Binary alloy on the hcp lattice, with V₁, V₁′, V₂, V₄ and V₄′

The infinite hcp lattice consists of the integer points (x, y, z) with x − y ≡ 0 mod 3 for even z and x − y ≡ 1 mod 3 for odd z, with metric R² = x² + xy + y² + 2z². Each site has an occupation n = 0 or 1, and H = Σ V nᵢnⱼ, counting each pair once, with couplings labelled by symmetry class. A solute atom has n = 1, and a host atom n = 0.

class | R² | example | pairs per site
1 | 3 | (0,0,0) to (1,1,0), Δz = 0 | 3
1′ | 3 | (0,0,0) to (1,0,1), Δz = ±1 | 3
2 | 6 | (0,0,0) to (0,2,1) | 3
4 | 9 | (0,0,0) to (2,1,1), Δz = ±1 | 6
4′ | 9 | (0,0,0) to (3,0,0), Δz = 0 | 3

Bound the least energy per site E₀ at each concentration θ from 0 to 1/2, for (V₁, V₁′, V₂, V₄, V₄′) = (5, 1, 1, −1, 3) and (5, 5, 4, 3, 4).

With spatial averages θ = ⟨n⟩ and P = ⟨nᵢnⱼ⟩, the energy per site is E = 3V₁P₁ + 3V₁′P₁′ + 3V₂P₂ + 6V₄P₄ + 3V₄′P₄′. An inequality that holds in every state of a small cluster can be averaged over all the cluster's symmetry images. That makes it a linear constraint on these moments in any configuration, periodic or not. Below, a, b, c, … are the values on a cluster's sites, in order, and brackets give the classes of their pairs. Coexisting domains of two structures attain the chord between their points (θ, E). Kanamori's method proves a chord to be E₀ by writing E minus the chord as a sum of nonnegative terms.

For (5, 1, 1, −1, 3), E = 15P₁ + 3P₁′ + 3P₂ − 6P₄ + 9P₄′. A search of periodic cells suggests these structures, with moments (θ, P₁, P₁′, P₂, P₄, P₄′):
I: the pure host; (0, 0, 0, 0, 0, 0); E = 0
II: solute atoms only where 4x − y ≡ 0, 7 mod 18 (12-site cell, space group P2₁/m); (1/6, 0, 0, 0, 1/12, 0); E = −1/2
III: solute atoms only at (0,0,0), (2,1,1), with periods (0,0,2), (2,2,0), (−2,4,0) (8-site cell, space group Cmcm); (1/4, 0, 1/12, 0, 1/12, 0); E = −1/4
IV: solute atoms only at (4,−2,0), (−1,−1,0), (0,0,0), (6,0,0), (2,2,0), (−2,4,0), (0,6,0), (3,−1,1), (1,0,1), (5,1,1), (−3,2,1), (4,3,1), (−1,4,1), (0,5,1), with periods (0,0,2), (5,5,0), (−5,10,0) (50-site cell, space group P6₃/mmc); (7/25, 1/25, 2/25, 0, 4/25, 0); E = −3/25
V: solute atoms only where 4x − y ≡ 0, 1, 7, 12 mod 18 (12-site cell, space group P2₁/m); (1/3, 1/18, 1/9, 0, 7/36, 1/18); E = 1/2
VI: solute atoms only where x + y + z ≡ 0 mod 2 (4-site cell, space group Pmmn); (1/2, 1/6, 1/3, 0, 1/3, 1/6); E = 3

On the triangle a (0,0,0), b (−1,2,0), c (2,1,1) [ab in class 1; ac, bc in 4], the integer N = a+b−c has ⟨N⟩ = θ and ⟨N²⟩ = 3θ + 2P₁ − 4P₄, so N(N−1) ≥ 0 gives L₁ = θ + P₁ − 2P₄ ≥ 0.
Chord I–II is exact, as E + 3θ = 3L₁ + 12P₁ + 3P₁′ + 3P₂ + 9P₄′ ≥ 0.
On the tetrahedron a (0,0,0), b (1,1,0), c (−1,2,0), d (0,−1,1) [ab, ac, bc in 1; ad in 1′; bd, cd in 4], N = a+b+c−d has ⟨N⟩ = 2θ and ⟨N²⟩ = 4θ + 6P₁ − 2P₁′ − 4P₄, so N(N−1) ≥ 0 gives L₂ = θ + 3P₁ − P₁′ − 2P₄ ≥ 0.
On the regular octahedron a (0,0,0), b (1,1,0), c (−1,2,0), d (1,0,1), e (−1,1,1), f (0,2,1) [ab, ac, bc, de, df, ef in 1; ad, ae, bd, bf, ce, cf in 1′; af, be, cd in 2], N = a+b+c+d+e+f has ⟨N⟩ = 6θ and ⟨N²⟩ = 6θ + 12P₁ + 12P₁′ + 6P₂, so (N−1)(N−2) ≥ 0 gives L₃ = 1 − 6θ + 6P₁ + 6P₁′ + 3P₂ ≥ 0.
Chord II–III is exact, as E − (3θ − 1) = 3L₂ + L₃ + 9P₄′ ≥ 0.
On a (2,−1,0), b (0,0,0), c (3,0,0), d (1,1,0), e (−1,2,0), f (2,2,0), g (0,3,0), k (1,0,1), add these lines, whose means follow the arrows:
  f + g − 2(a + b + c + d + e + k) → −10θ
  2(ab + ac + ad + bd + be + cd + de) − (cf + eg) → 12P₁
  3(ak + bk) + 2dk → 8P₁′
  3(ck + ek) → 6P₂
  −(fk + gk) → −2P₄
  3(ae + bc) → 6P₄′
  2ce − (ag + bf) → 0, in a further class 6, with R² = 12
Over 2⁸ states the least sum is −2, so L₄ = 1 − 5θ + 6P₁ + 4P₁′ + 3P₂ − P₄ + 3P₄′ ≥ 0.
On a (0,0,0), b (1,1,0), c (−1,2,0), d (2,2,0), e (0,3,0), f (1,0,1), g (−1,1,1), k (0,2,1), add:
  −(a + b + c + k) → −4θ
  ab + ac + bc + bd + be + ce + de + fg + fk + gk → 10P₁
  af + bk + ck → 3P₁′
  ak → P₂
  −(df + ef + eg) → −3P₄
  ae + cd → 2P₄′
Over 2⁸ states the least sum is −1, so L₅ = 1 − 4θ + 10P₁ + 3P₁′ + P₂ − 3P₄ + 2P₄′ ≥ 0.
On a (0,0,0), b (3,0,0), c (1,1,0), d (−1,2,0), e (2,2,0), f (0,3,0), g (1,0,1), k (2,1,1), l (0,2,1), m (1,3,1), add:
  2(g + m) − (a + e) − 2(c + f) → −2θ
  4(ce + cf + ef) + 2(ac + ad + bc + cd + df + kl + km + lm) + be → 29P₁
  ag + ek − 2(cg + em + fm) → −4P₁′
  el − al − 2cm → −2P₂
  −ak − 2(bl + bm + dk + dm + fg) − 3eg → −14P₄
  2(ab + af + bf + de + gm) → 10P₄′
Over 2¹⁰ states the least sum is −2, so L₆ = 2 − 2θ + 29P₁ − 4P₁′ − 2P₂ − 14P₄ + 10P₄′ ≥ 0.
Chord III–IV is not proved: E − ((13/3)θ − 514/381) = (24/127)L₁ + (1163/762)L₂ + (695/762)L₄ + (89/254)L₅ + (11/254)L₆ + (1303/254)P₄′ ≥ 0 falls 2/127 short, at moments (34/127, 4/127, 8/127, 2/127, 19/127, 0) for which no structure was found.
On the centred triangle a (0,0,0), b (3,0,0), c (1,1,0), d (0,3,0) [ac, bc, cd in 1; ab, ad, bd in 4′], N = a+b+c+d has ⟨N⟩ = 4θ and ⟨N²⟩ = 4θ + 6P₁ + 6P₄′, so (N−1)(N−2) ≥ 0 gives L₇ = 1 − 4θ + 3P₁ + 3P₄′ ≥ 0.
Chord IV–V is not proved: E − ((93/8)θ − 217/64) = (45/16)L₁ + (3/32)L₂ + (25/64)L₃ + (3/16)L₄ + (45/16)L₇ + (81/64)P₂ ≥ 0 falls 1/64 short, at moments (7/24, 1/24, 1/12, 0, 1/6, 1/72) for which no structure was found.
On the square a (0,0,0), b (1,1,0), c (−1,1,1), d (0,2,1) [ab, cd in 1; ac, bd in 1′; ad, bc in 2], N = a+b+c+d has ⟨N⟩ = 4θ and ⟨N²⟩ = 4θ + 4P₁ + 4P₁′ + 4P₂, so (N−1)(N−2) ≥ 0 gives L₈ = 1 − 4θ + 2P₁ + 2P₁′ + 2P₂ ≥ 0.
Chord V–VI is exact, as E − (15θ − 9/2) = 3L₁ + 3L₇ + (3/2)L₈ ≥ 0.

The formation energies E − 24θ are −9/2 (II), −25/4 (III), −171/25 (IV), −15/2 (V) and −9 (VI). A linear program at fixed θ also bounds E₀, starting from the range that the one-site moment leaves each term alone (Fréchet's inequalities). The table gives its bound at the θ of II, III, IV, V and VI as larger clusters are admitted, and the worst gap there, relative to the 3 by which VI beats a random arrangement with the same θ, which has E = 6.

θ | 1/6 | 1/4 | 7/25 | 1/3 | 1/2 | gap
each term alone (Fréchet) | −1 | −3/2 | −42/25 | −2 | −3 | 200%
plus L on ≤ 3 sites | −1/2 | −3/4 | −21/25 | −1 | −3/2 | 150%
plus L on ≤ 4 sites | −1/2 | −3/4 | −3/10 | 1/2 | 3 | 17%
plus L on ≤ 6 sites | −1/2 | −1/4 | −7/50 | 1/2 | 3 | 0.67%
plus L on ≤ 8 sites | −1/2 | −1/4 | −3/25 | 1/2 | 3 | 0
plus L on ≤ 10 sites | −1/2 | −1/4 | −3/25 | 1/2 | 3 | 0

For (5, 5, 4, 3, 4), E = 15P₁ + 15P₁′ + 12P₂ + 18P₄ + 12P₄′. The candidates are:
I: θ = 0, E = 0
VII: solute atoms only at (1,0,1), with periods (0,0,2), (2,2,0), (−2,4,0) (8-site cell, space group P-6m2); (1/8, 0, 0, 0, 0, 0); E = 0
VIII: solute atoms only where 2x − 2y + 5z ≡ 0, 9 mod 10 (10-site cell, space group Cmcm); (1/5, 1/15, 0, 0, 0, 0); E = 1
IX: solute atoms only where 2x + 2y + z ≡ 1 mod 4 (4-site cell, space group Imm2); (1/4, 1/12, 0, 0, 0, 1/12); E = 9/4
X: solute atoms only at (0,0,0), (1,1,0), (0,3,0), with periods (0,0,2), (2,2,0), (−2,4,0) (8-site cell, space group P-6m2); (3/8, 1/4, 0, 0, 0, 1/4); E = 27/4
XI: solute atoms only where z ≡ 0 mod 2 (2-site cell, space group P-6m2); (1/2, 1/2, 0, 0, 0, 1/2); E = 27/2

Chord I–VII is exact, as E = 15P₁ + 15P₁′ + 12P₂ + 18P₄ + 12P₄′ ≥ 0.
On the sites of L₆, add:
  −(d + e) − 2(b + c + f + g + k + l + m) → −16θ
  2(bc + cf + gk + gl + kl + km + lm) + ac + be + cd + ce + df + ef − ad → 19P₁
  2(bk + cg + ck + cl + em + fl + fm) + ag + dl + ek → 17P₁′
  2(bg + cm + fk) + al + dg + el → 9P₂
  2(bl + bm + dm + fg) + ak + dk + eg → 11P₄
  2(bf + de + gm) + ab + af → 8P₄′
  bd − ae → 0, in class 6
Over 2¹⁰ states the least sum is −2, so L₉ = 2 − 16θ + 19P₁ + 17P₁′ + 9P₂ + 11P₄ + 8P₄′ ≥ 0.
On the sites of L₆, add:
  −(c + d + e) − 2(b + f + g + k + l + m) → −15θ
  2(gk + gl + kl + km + lm) + ac + bc + be + cf + df + ef − ad → 15P₁
  2(bk + em + fl + fm) + ag + cg + ck + cl + dl + ek → 14P₁′
  2(bg + fk) + al + cm + dg + el → 8P₂
  2(bl + bm + dm + fg) + ak + dk + eg → 11P₄
  2(bf + de + gm) + ab + af → 8P₄′
  bd − ae → 0, in class 6
Over 2¹⁰ states the least sum is −2, so L₁₀ = 2 − 15θ + 15P₁ + 14P₁′ + 8P₂ + 11P₄ + 8P₄′ ≥ 0.
Chord VII–VIII is not proved: E − ((40/3)θ − 46/27) = (5/9)L₉ + (8/27)L₁₀ + (38/27)P₁′ + (125/27)P₂ + (233/27)P₄ + (140/27)P₄′ ≥ 0 falls 1/27 short, at moments (8/45, 2/45, 0, 0, 0, 0) for which no structure was found.
On a (0,0,0), b (3,0,0), c (0,3,0), d (1,0,1), e (2,1,1), f (0,2,1) [de, df, ef in 1; ad, be, cf in 1′; af, bd, ce in 2; ae, bf, cd in 4; ab, ac, bc in 4′], N = a+b+c+d+e+f has ⟨N⟩ = 6θ and ⟨N²⟩ = 6θ + 6P₁ + 6P₁′ + 6P₂ + 6P₄ + 6P₄′, so (N−1)(N−2) ≥ 0 gives L₁₁ = 1 − 6θ + 3P₁ + 3P₁′ + 3P₂ + 3P₄ + 3P₄′ ≥ 0.
On a (0,0,0), b (3,0,0), c (1,1,0), d (0,3,0), e (1,0,1), f (2,1,1), g (0,2,1) [ac, bc, cd, ef, eg, fg in 1; ae, bf, ce, cf, cg, dg in 1′; ag, be, df in 2; af, bg, de in 4; ab, ad, bd in 4′], N = a+b+c+d+e+f+g has ⟨N⟩ = 7θ and ⟨N²⟩ = 7θ + 12P₁ + 12P₁′ + 6P₂ + 6P₄ + 6P₄′, so (N−1)(N−2) ≥ 0 gives L₁₂ = 1 − 7θ + 6P₁ + 6P₁′ + 3P₂ + 3P₄ + 3P₄′ ≥ 0.
Chord VIII–IX is exact, as E − (25θ − 4) = 3L₁₁ + L₁₂ + 6P₄ ≥ 0.
On the tetrahedron a (0,0,0), b (0,3,0), c (−1,1,1), d (2,1,1) [ac in 1′; bd in 2; ad, bc in 4; ab, cd in 4′], N = a+b+c+d has ⟨N⟩ = 4θ and ⟨N²⟩ = 4θ + 2P₁′ + 2P₂ + 4P₄ + 4P₄′, so (N−1)(N−2) ≥ 0 gives L₁₃ = 1 − 4θ + P₁′ + P₂ + 2P₄ + 2P₄′ ≥ 0.
On a (2,−1,0), b (0,0,0), c (3,0,0), d (0,3,0), e (1,0,1), f (−1,1,1), g (2,1,1), k (0,2,1), add:
  −2(a + c + d + e + f) − 3(g + k) − 4b → −20θ
  2(ab + gk) + ef + eg + ek + fk → 8P₁
  2(be + bf + cg) + dk → 7P₁′
  3bk + 2(ag + ce) + dg → 8P₂
  3bg + 2(af + ak + ck + de) + df → 12P₄
  2(bc + bd + cd) + fg → 7P₄′
Over 2⁸ states the least sum is −4, so L₁₄ = 4 − 20θ + 8P₁ + 7P₁′ + 8P₂ + 12P₄ + 7P₄′ ≥ 0.
On a (0,0,0), b (3,0,0), c (−1,2,0), d (2,2,0), e (0,3,0), f (1,0,1), g (2,1,1), k (0,2,1), l (1,3,1), add:
  −2c − 3a − 4d − 6(f + g + k + l) − 7(b + e) → −47θ
  3(fg + fk + gk + gl + kl) + 2(bd + ce + de) − 2ac → 19P₁
  4(bg + dl + ek + el) + 3af + 2dg → 21P₁′
  4(ak + bf + eg) + 2(cf + dk) → 16P₂
  6bk + 4(bl + cl + ef) + 3ag + 2(cg + df) → 25P₄
  5(ab + be) + 3(ae + fl) + 2cd → 18P₄′
Over 2⁹ states the least sum is −9, so L₁₅ = 9 − 47θ + 19P₁ + 21P₁′ + 16P₂ + 25P₄ + 18P₄′ ≥ 0.
On the sites of L₆, add:
  −a − 2d − 3(c + e) − 4(b + f + k + l) − 5(g + m) → −35θ
  2(gk + gl + kl + km + lm) + bc + be + cd + ce + cf + df + ef − ad → 16P₁
  2(bk + cg + em + fl + fm) + ag + ck + cl + ek → 14P₁′
  2(al + bg + cm + dg + fk) + el → 11P₂
  3bl + 2(bm + dm + eg + fg) + ak + dk → 13P₄
  3gm + 2(ab + bf) + af + de → 9P₄′
Over 2¹⁰ states the least sum is −7, so L₁₆ = 7 − 35θ + 16P₁ + 14P₁′ + 11P₂ + 13P₄ + 9P₄′ ≥ 0.
Chord IX–X is not proved: E − (36θ − 177/25) = (3/17)L₁₃ + (63/425)L₁₄ + (33/85)L₁₅ + (171/425)L₁₆ + (396/425)P₄ ≥ 0 falls 33/100 short, at moments (8/25, 1/15, 2/15, 7/75, 0, 2/75) for which no structure was found.
On the tetrahedron a (0,0,0), b (0,3,0), c (1,0,1), d (−1,1,1) [cd in 1; ac, ad in 1′; bc, bd in 4; ab in 4′], N = a+b+c+d has ⟨N⟩ = 4θ and ⟨N²⟩ = 4θ + 2P₁ + 4P₁′ + 4P₄ + 2P₄′, so (N−1)(N−2) ≥ 0 gives L₁₇ = 1 − 4θ + P₁ + 2P₁′ + 2P₄ + P₄′ ≥ 0.
On the tetrahedron a (0,0,0), b (−2,1,0), c (1,0,1), d (0,2,1) [ab, cd in 1; ac in 1′; ad in 2; bc, bd in 4], N = a+b+c+d has ⟨N⟩ = 4θ and ⟨N²⟩ = 4θ + 4P₁ + 2P₁′ + 2P₂ + 4P₄, so (N−1)(N−2) ≥ 0 gives L₁₈ = 1 − 4θ + 2P₁ + P₁′ + P₂ + 2P₄ ≥ 0.
On the sites of L₁₁, N = a+b+c+d+e+f has ⟨N⟩ = 6θ and ⟨N²⟩ = 6θ + 6P₁ + 6P₁′ + 6P₂ + 6P₄ + 6P₄′, so (N−2)(N−3) ≥ 0 gives L₁₉ = 1 − 4θ + P₁ + P₁′ + P₂ + P₄ + P₄′ ≥ 0.
Chord X–XI is exact, as E − (54θ − 27/2) = (3/2)L₁₇ + (3/2)L₁₈ + (21/2)L₁₉ + (3/2)P₄ ≥ 0.
The formation energies E − 72θ are −9 (VII), −67/5 (VIII), −63/4 (IX), −81/4 (X) and −45/2 (XI). At θ = 1/2 the linear program's bound, with Fréchet's inequalities always kept, drops from 27/2 to 51/4 without L₁₇, 51/4 without L₁₈ and 12 without L₁₉. No other single L matters there.

The searches whose results were kept took 2 s.